Particular solutions in a convex quadrilateral

The vertices are A(0, 0), B(2, 1), C(3, 3) and D(0, 2), anticlockwise. Enclose the lowest eigenvalues of the continuum −∇² with hard walls.

Bounds are rounded outwards (lower ones down, upper ones up), and the relative error ε is rounded up.

In polar coordinates about a corner, with θ = 0 on the next side and continuous across the polygon, write [ν] = J_ν(2.29r) sin νθ. If ν is a multiple of 180°/angle, this vanishes on both adjacent sides. The sum u of the terms below solves −∇²u = 2.29²u exactly, and is fitted to be small on the walls. Every fit starts from an accurate finite-element estimate of the level.

corner | angle | terms | r, θ at (1, 1.4) | value there
A | 63.43° | −1.08[2.838] − 1.12[5.675] | 1.720, 27.9° | −0.494
B | 143.13° | 1.83[1.258] − 1.11[2.515] + 0.47[3.773] + 0.99[5.030] + 0.4[6.288] − 4.6[7.546] | 1.077, 94.8° | 1.165
C | 45° | 0.51[4] − 0.74[8] | 2.561, 20.2° | 0.176
D | 108.43° | 0.27[1.660] − 0.53[3.320] + 0.46[4.980] + 0.26[6.640] | 1.166, 59.0° | 0.153

side | u at its midpoint, corner by corner | proved bound on its size along the side
AB | 0.14280 − 0.14275 = 0.00005 | 0.0048
BC | −0.2115 + 0.2220 = 0.0105 | 0.012
CD | 0.180 − 0.177 = 0.003 | 0.022
DA | 0.226 − 0.228 = −0.002 | 0.021

On the disc of radius 0.8 about (1, 1.4), the angular mean of u is 1.000 J₀(2.29r), whose square integrates to 1.000²π×0.8²(J₀² + J₁²), with J₀ = 0.321 and J₁ = 0.582 at the rim. So ‖u‖ ≥ 0.942. Then ε = (wall maximum)√area/‖u‖ ≤ 0.022√4.5/0.942 ≤ 0.050, and Moler–Payne puts a level between 2.29²/(1 ± ε), in [4.99, 5.53]. It is λ₁, since finite elements prove λ₂ ≥ 9.82. Longer sums, with the wavenumber refitted, give:

terms | relative error ε | lower | upper | time
16 | 0.0082 | 5.215 | 5.302 | 70 ms
24 | 0.00070 | 5.2548 | 5.2622 | 0.1 s
32 | 9.7×10⁻⁵ | 5.2579 | 5.2591 | 0.1 s
40 | 9.7×10⁻⁷ | 5.258491 | 5.258502 | 0.2 s

With one corner left out and all 32 terms placed at the others, ε is 0.018 without B (ν = 1.258), 0.0032 without D (ν = 1.660), 0.00037 without C (ν = 4) and 0.00013 without A (ν = 2.838).

Higher levels are enclosed in the same way, and numbered by finite-element bounds on their neighbours.

level | the one before ≤ | the next ≥ | ε, 40 terms | enclosure
2 | 5.26 | 15.5 | 6.4×10⁻⁷ | 9.909671 to 9.909685
3 | 9.91 | 16.0 | 4.7×10⁻⁵ | 15.7596 to 15.7612
4 | 15.8 | 22.1 | 1.6×10⁻⁵ | 16.22730 to 16.22783